Spectral gap of a quantum graph with nine vertices and 16 wires

The wires are AB, AC, AD, BD, BE, BG, CF, CG, DH, DI, EG, EI, FG, FH, GH, HI of length 1. The Hamiltonian is −d²/dx², with ψ continuous and outgoing slopes that add up to zero at each vertex, so λ₁ = 0. Bound the gap λ₂. Does an extra wire raise it or lower it?

Bounds are rounded outwards (lower ones down, upper ones up). Percentages and ratios come from the printed bounds.

No single cut disconnects the graph, so rearrangement compares it with a ring of the same length 16: λ₂ ≥ π²/64 ≥ 0.154.

From above, take ψ linear on each wire, with A = 0, B = −4, C = 11, D = −7, E = −6, F = 11, G = 5, H = 0, I = −9.

wire | ℓ | ∫ψ′² | ∫ψ | ∫ψ²
AB | 1 | 16 | −2 | 16/3
AC | 1 | 121 | 11/2 | 121/3
AD | 1 | 49 | −7/2 | 49/3
BD | 1 | 9 | −11/2 | 31
BE | 1 | 4 | −5 | 76/3
BG | 1 | 81 | 1/2 | 7
CF | 1 | 0 | 11 | 121
CG | 1 | 36 | 8 | 67
DH | 1 | 49 | −7/2 | 49/3
DI | 1 | 4 | −8 | 193/3
EG | 1 | 121 | −1/2 | 31/3
EI | 1 | 9 | −15/2 | 57
FG | 1 | 36 | 8 | 67
FH | 1 | 121 | 11/2 | 121/3
GH | 1 | 25 | 5/2 | 25/3
HI | 1 | 81 | −9/2 | 27
all | 16 | 762 | 1 | 604

With its mean removed, λ₂ ≤ 762/(604 − 1²/16) = 4064/3221 ≤ 1.262.

On all such functions, ∫ψ′² − 1.26∫ψ² has the diagonal (1.74, 2.32, 1.74, 2.32, 1.74, 1.74, 2.9, 2.32, 1.74) and the off-diagonals −1.21 for ℓ = 1. Of its pivots 1.74, 1.48, 0.420, −11.0, 1.87, 1.09, 3.10, 1.69, 0.0090, one is negative, so these functions' gap exceeds 1.26. The rest of a general ψ vanishes at the vertices, adds its energy without a cross term, and costs at least π². By Cauchy–Schwarz, 1/λ₂ ≤ 1/1.26 + 1/π², so λ₂ ≥ 1.117. Dividing the wires into equal elements, the same two arguments give:

length | nodes | lower | upper | width/upper | time
1 | 9 | 1.11 | 1.27 | 13% | 1 ms
1/2 | 25 | 1.141 | 1.176 | 3.0% | 1 ms
1/4 | 57 | 1.1463 | 1.1547 | 0.73% | 3 ms
1/8 | 121 | 1.1474 | 1.1496 | 0.19% | 9 ms

On a wire of length ℓ, a solution of energy k² is fixed by its end values, which allows an exact count. The number of levels below k² is Σ⌊kℓ/π⌋ plus the number of negative Gaussian pivots of the vertex matrix with diagonal Σ cot kℓ and off-diagonals −1/sin kℓ.

Here every kℓ is below π, so only the pivots count.

k | pivots, A to I | count
1.0713 | 1.64, 1.39, 0.392, −10.5, 1.76, 1.02, 2.91, 1.58, 0.0011 | 1
1.0714 | 1.64, 1.39, 0.391, −10.5, 1.76, 1.02, 2.90, 1.58, −0.00069 | 2

The count alone gives 1.14768 ≤ λ₂ ≤ 1.14790, and its lower bound is 7.5 times the first one.

An extra wire adds both a connection and some length. The same count is repeated for four of the 36 pairs of vertices, starting where the trial ψ differs most.

added | ℓ | trial ψ at its vertices | new λ₂ ≥ | new λ₂ ≤ | change of midpoint
CI | 1 | 11, −9 | 1.2932 | 1.2933 | +13%
CI | 3 | 11, −9 | 0.87025 | 0.87026 | −24%
CI | 8 | 11, −9 | 0.19029 | 0.19030 | −83%
AC | 1 | 0, 11 | 1.0899 | 1.0900 | −5.0%
AC | 3 | 0, 11 | 0.65851 | 0.65852 | −43%
AC | 8 | 0, 11 | 0.17820 | 0.17821 | −84%
AE | 1 | 0, −6 | 1.1327 | 1.1328 | −1.3%
AE | 3 | 0, −6 | 0.79072 | 0.79073 | −31%
AE | 8 | 0, −6 | 0.18792 | 0.18793 | −84%
EI | 1 | −6, −9 | 1.0423 | 1.0424 | −9.2%
EI | 3 | −6, −9 | 0.65481 | 0.65482 | −43%
EI | 8 | −6, −9 | 0.17830 | 0.17831 | −84%

Among these, the largest rise is 13%, for CI of length 1, and the largest fall is 84%, for AC of length 8.